Two-orbital bosons with pair exchange on the hexagonal diamond lattice at filling 1

Each site of the infinite hexagonal diamond lattice (puckered honeycomb layers, joined by axial bonds) holds any number of bosons a and b, with n = n_a + n_b. A site has 3 layer bonds and 1 axial bond.
H = −Σ_layer K_ij − 2 Σ_axial K_ij + Σ u_i, with K_ij = a_i†a_j + b_i†b_j + h.c. and u = (15/2)n(n − 1) − (3/2)(a†² + b†²)(a² + b²).
Bound e, the lowest energy per site at mean density ⟨n⟩ = 1.

Bounds and percentage ranges are rounded outwards (lower ends down, upper ends up). Gaps and other percentages come from the printed numbers.

Anderson's bound writes H as a sum of overlapping cluster Hamiltonians h, each at least its lowest level. Single bonds need no chemical potential here. Each h conserves N = Σ n, so small N can be diagonalized (levels at or near the minimum are rounded down, to certified floors). For the tail of large N, h is bounded by a sum of one-site floors, since ±K_ij ≤ n_i + n_j, and (a†² + b†²)(a² + b²) ≤ n² gives u ≥ −(15/2)n + 6n².
A layer bond has h = −K₁₂ + 0.2(u₁ + u₂). On |b, b⟩, |a, b⟩, |a, a⟩, |b², 0⟩, |ab, 0⟩, |a², 0⟩ (symmetrized) it is [0, 0, 0, −2, 0, 0; 0, 0, 0, 0, −2, 0; 0, 0, 0, 0, 0, −2; −2, 0, 0, 2.4, 0, −0.6; 0, −2, 0, 0, 3, 0; 0, 0, −2, −0.6, 0, 2.4]. For N = 0…3 the lowest levels are 0, −1, −1.2932, −0.316. For whole n the floor is 1.2n² − 2.5n ≥ 2n − 4.2 on each end, so h ≥ 2N − 8.4, which is at least −0.4 from N = 4 on.
An axial bond has 2 times the h of a layer bond.
So e ≥ 3/2 × (−1.2932) + 1/2 × (−2.5864) ≥ −3.233.

For the star of bonds around a site, let h be 0.59u − 1.52n at the centre, plus the mean of 0.23u − 0.05n − 1.5K over its 3 layer neighbours, plus 0.18u − 0.21n − K for its axial neighbour. For N = 0…8 the lowest levels are 0, −2.32, −3.281, −3.706, −3.966, −3.9677, −3.744, −3.24, −2.554, and none is below −1.544 from there to N = 11. For whole n the floor is 3.54n² − 8.445n ≥ 2n − 6.905 on the centre, 0.46n² − (131/120)n ≥ 2n − 5.135 on each of 3 tips and 1.08n² − 2.56n ≥ 2n − 4.8 on one tip, so h ≥ 2N − 27.11, which is at least −3.11 from N = 12 on. The stars add up to H with u replaced by u − 1.78n, so e ≥ 1.78 − 3.9677 ≥ −2.188.

Trial states bound e from above. The best Gutzwiller product of one-site states that was found has probabilities P(0), P(1), … ≈ 0.183, 0.643, 0.166, 0.008, <0.001, … with a condensate amplitude of 0.86. From its unrounded amplitudes, on-site energy 2.071 and hopping −3.686 give e ≤ −1.615. Products of clusters of 2 sites, holding all the axial bonds, give −1.716.

In the table, a cluster's bonds first have equal weights within a class, each with its share of its ends. Then each u, n and bond gets its own weight. The chemical potential is optimized for every entry. Sectors up to the listed N (lower for a row's smaller clusters) are certified one by one, on symmetric states, which hold the lowest level by Perron–Frobenius. Gaps from the reweighted bounds to −1.716 are relative to T = 3.70, the size of the hopping energy in the cluster product.
clusters | sites | N ≤ | states in the largest sector | e ≥ (equal) | e ≥ (reweighted) | gap | seconds
bonds | 2, 2 | 18 | 670 | −3.233 | −3.233 | 41% | 0.9
pairs of adjacent bonds of one class + axial bonds | 3, 2 | 7 | 416 | −2.848 | −2.821 | 30% | 0.3
stars | 5 | 12 | 58732 | −2.207 | −2.188 | 13% | 31

Once averaged over the lattice's symmetries, a state has the same ⟨n⟩, ⟨u⟩ and ⟨K⟩ throughout each class, and reweighting exploits that. The optimum of the equally weighted stars has these uncertified averages:
part | averages | its best share of the class's u or K
α: 1 site of degree 4 | ⟨n⟩ = 1.00, ⟨u⟩ = 1.89 | 0.60
β: 3 sites of degree 1 | ⟨n⟩ = 1.00, ⟨u⟩ = 1.47 | 0.23
γ: 1 site of degree 1 | ⟨n⟩ = 1.01, ⟨u⟩ = 1.71 | 0.17
3 layer bonds α–β | ⟨K⟩ = 1.51 | 1.00
1 axial bond α–γ | ⟨K⟩ = 1.67 | 1.00
After reweighting, ⟨u⟩ = 1.77 on sites, ⟨K⟩ = 1.54 on layer bonds and ⟨K⟩ = 1.65 on axial bonds. Leaving the weights of n or of u unoptimized gives −2.192 or −2.207. With all weights free, also making equivalent sites agree on every P(n) up to n = 4 gives −2.185. At the reweighted optimum (−2.188) the 5-site cluster has N = 5, and P(n) ≈ 0.167, 0.672, 0.156, 0.005, <0.001, … on a site of degree 4, against 0.178, 0.652, 0.163, 0.007, <0.001, … in the cluster product. Thus −2.185 ≤ e ≤ −1.716, and the Gutzwiller bound is too high by 2.7% to 16% of T.

With the hopping scaled by s, using reweighted pairs of adjacent bonds of one class + axial bonds:
s | e ≥ | Gutzwiller e ≤
1/4 | −0.235 | 0.000
1/2 | −0.888 | −0.126
3/4 | −1.791 | −0.759
5/4 | −3.917 | −2.581
3/2 | −5.049 | −3.613
2 | −7.374 | −5.794
As e is concave in s, the true hopping energy at s = 1 is at least (−7.374 + 1.716)/1 = −5.658 and at most (−1.716 + 0.235)/0.75 < −1.974.